SU(4) electrons at fillings 1/3, 3/5 and 11/10 of bilayer graphene's N = 2 Landau level, with Yukawa repulsion

Electrons with four degenerate flavours on the infinite plane are confined to bilayer graphene's N = 2 Landau level, with ν particles per flux quantum. Lengths are in magnetic lengths ℓ, and energies in e²/ℓ. The pair potential is v(r) = exp(−0.6r)/r, with transform v̂(k) = 2π/√(k² + 0.36). The level's form factor is F = 1 − (1/2)x + (1/16)x², with x = k². We bound ε, the least interaction energy per particle less the uniform mean field, over all flavour states, in this projected model.

Bounds are rounded outwards: lower ones and their terms down, and upper ones (the trial states' energies) up. Gaps and percentages come from the printed numbers.

The guiding centres Rⱼ have a structure factor s = ⟨|Σⱼ exp(ik·Rⱼ)|²⟩/N ≥ 0, averaged over angles and without the mean density's peak. Write x = k² and [f] = ∫s f exp(−x/2) dx. A particle has on average aₘ = 2ν − 2(−1)ᵐ + [Lₘ] ≥ 0 partners of relative angular momentum m, with Laguerre's Lₘ(x). Swapping a pair's flavours gives −(−1)ᵐ, so the SU(4) generators' structure factor, also nonnegative, has moments [Lₘ]′ = 15/2 − (5/4)aₘ for even m and −15/2 + (3/4)aₘ for odd m. With U = (1 − (1/2)x + (1/16)x²)² v̂/(4π), ε = ε₀ + [U]/2, where ε₀ = −½∫U exp(−x/2) dx = −0.199792, rounded down. Since s ≥ 0, any W ≤ U has [W] ≤ [U], and any Y ≥ 0 has [Y] ≥ 0. A certificate is a W whose moment the constraints bound from below. Interval arithmetic proves each inequality for all x > 0.

ν = 1/3.
W = 0.091295L₀ + 0.0473425L₁ + 0.0304275L₂ − 0.0000075L₃ + 0.0115575L₄ + 0.0008825L₅ = 0.1814975 − 0.1588175x + 0.108575x²/2 − 0.0550475x³/6 + 0.01597x⁴/24 − 0.0008825x⁵/120 ≤ U
Y = 0.00002L₀ − 0.00001L₁ + 0.00001L₂ − 0.00001L₃ + 0.00001L₄ − 0.00001L₅ = 0.00001 + 0.00003x − 0.00006x²/2 + 0.00007x³/6 − 0.00004x⁴/24 + 0.00001x⁵/120 ≥ 0

x | 0.5 | 1 | 2.4 | 2.6 | 4 | 7.7 | 9.4 | 15
U | 0.3160 | 0.1357 | 0.0077 | 0.0044 | 0 | 0.1289 | 0.5316 | 7.296
W | 0.1146 | 0.0685 | 0.0077 | 0.0038 | −0.0095 | 0.1289 | 0.5207 | 7.152
Y | 0.00002 | 0.00002 | 0.00002 | 0.00002 | 0.0001 | 0.0002 | 0.0004 | 0.0120

So [W] − [Y]′ = 0.1696 − 0.362995ν + 0.09132a₀ + 0.04735a₁ + 0.03044a₂ + 0.01157a₄ + 0.00089a₅, and ε ≥ −0.19980 + 0.02430 = −0.17550.

ν = 3/5.
W = −0.00000375L₀ + 0.00186075L₂ − 0.00000075L₃ + 0.00166275L₄ − 0.00000075L₅ + 0.001984L₆ + 0.00066025L₇ = 0.0061625 − 0.02689225x + 0.05545275x²/2 − 0.0694315x³/6 + 0.05452775x⁴/24 − 0.0257685x⁵/120 + 0.00660575x⁶/720 − 0.00066025x⁷/5040 ≤ U
Y = 0.000003L₀ + 0.000001L₂ − 0.000001L₃ + 0.000001L₄ − 0.000001L₅ − 0.000001L₇ = 0.000002 + 0.000009x − 0.000027x²/2 + 0.000042x³/6 − 0.000039x⁴/24 + 0.000022x⁵/120 − 0.000007x⁶/720 + 0.000001x⁷/5040 ≥ 0

x | 0.5 | 1 | 2.1 | 3.2 | 5.4 | 6.4 | 10 | 15
U | 0.3160 | 0.1357 | 0.0162 | 0.0004 | 0.0031 | 0.0249 | 0.7864 | 7.296
W | −0.0017 | −0.0025 | 0.0010 | 0.0004 | 0.0031 | 0.0151 | 0.0487 | 0.8613
Y | 4×10⁻⁶ | 3×10⁻⁶ | 1×10⁻⁶ | 3×10⁻⁶ | 5×10⁻⁶ | 3×10⁻⁶ | 0.0001 | 0.0008

So [W] − [Y]′ = 0.00963 − 0.012325ν + 0.001862a₂ + 0.001664a₄ + 0.001984a₆ + 0.000661a₇, and ε ≥ −0.19980 + 0.00111 = −0.19869.

ν = 11/10. No short certificate was found that gains much.

Upper bounds come from Hartree–Fock states with full flavours and one partly filled. Uniform occupation f of a flavour gives its particles fε₀. Each crystal starts as named and is iterated towards self-consistency, which changes its pattern where marked. One crystal that converged poorly is left out.

State | ν = 1/3 | ν = 3/5 | ν = 11/10
uniform occupation | −0.0665 | −0.1198 | −0.1834
stripes | −0.1327 (period 4.3) | −0.1615 (period 4.2) | −0.1876 (period 5.9)
triangular Wigner crystal | −0.1491 | −0.1693 (of holes) | −0.1887
triangular crystal of 2-particle bubbles | −0.1222 | −0.1591 (of holes) | −0.1883 (relaxed to a honeycomb)
triangular crystal of 3-particle bubbles | −0.0888 | −0.1440 (of holes) | –
triangular crystal of 4-particle bubbles | −0.1384 (relaxed to another pattern) | – | –

Optimized lower bounds follow, first from the pair constraints up to a given m, and last with one group of them left out.

Constraints | ν = 1/3 | ν = 3/5 | ν = 11/10 | Time
s ≥ 0 alone | −0.1998 | −0.1998 | −0.1998 | –
m ≤ 1 | −0.1991 | −0.1998 | −0.1998 | 0.04 s
m ≤ 3 | −0.1883 | −0.1998 | −0.1998 | 0.08 s
m ≤ 5 | −0.1753 | −0.1998 | −0.1998 | 0.07 s
m ≤ 7 | −0.1753 | −0.1987 | −0.1998 | 0.1 s
m ≤ 11 | −0.1750 | −0.1987 | −0.1998 | 0.1 s
m ≤ 15 | −0.1746 | −0.1987 | −0.1998 | 0.2 s
m ≤ 19 | −0.1746 | −0.1987 | −0.1998 | 0.2 s
m ≤ 18 without aₘ ≥ 0 | −0.1998 | −0.1998 | −0.1998 | –
m ≤ 19 without the flavour channel | −0.1746 | −0.1987 | −0.1998 | –

With gaps relative to the best trial energy:
At ν = 1/3, −0.1746 ≤ ε ≤ −0.1491 (17%); at maximal polarization, the pair constraints of the one partly filled flavour give ε ≥ −0.1730.
At ν = 3/5, −0.19869 ≤ ε ≤ −0.1693 (17%); at maximal polarization, the pair constraints of the one partly filled flavour give ε ≥ −0.1903.
At ν = 11/10, −0.1998 ≤ ε ≤ −0.1887 (5.9%); at maximal polarization, the pair constraints of the one partly filled flavour give ε ≥ −0.1889.

The first amplitudes at the relaxations' optima are uncertified, and 0 means under 0.0005. They're left out for ν = 11/10.

m | 0 | 1 | 2 | 3 | 4 | 5 | 6 | 7
pseudopotential Vₘ | 0.283 | 0.180 | 0.124 | 0.0651 | 0.0566 | 0.0316 | 0.0211 | 0.0150
ν = 1/3: aₘ with pair constraints | 0 | 0 | 0 | 1.16 | 0 | 0 | 5.52 | 0
in the best trial state | 0 | 0.28 | 0 | 1.40 | 0 | 2.08 | 0 | 1.52
ν = 3/5: aₘ with pair constraints | 0.30 | 0.32 | 0 | 4.79 | 0 | 2.43 | 0 | 0
in the best trial state | 0 | 1.72 | 0 | 2.67 | 0 | 2.74 | 0 | 2.19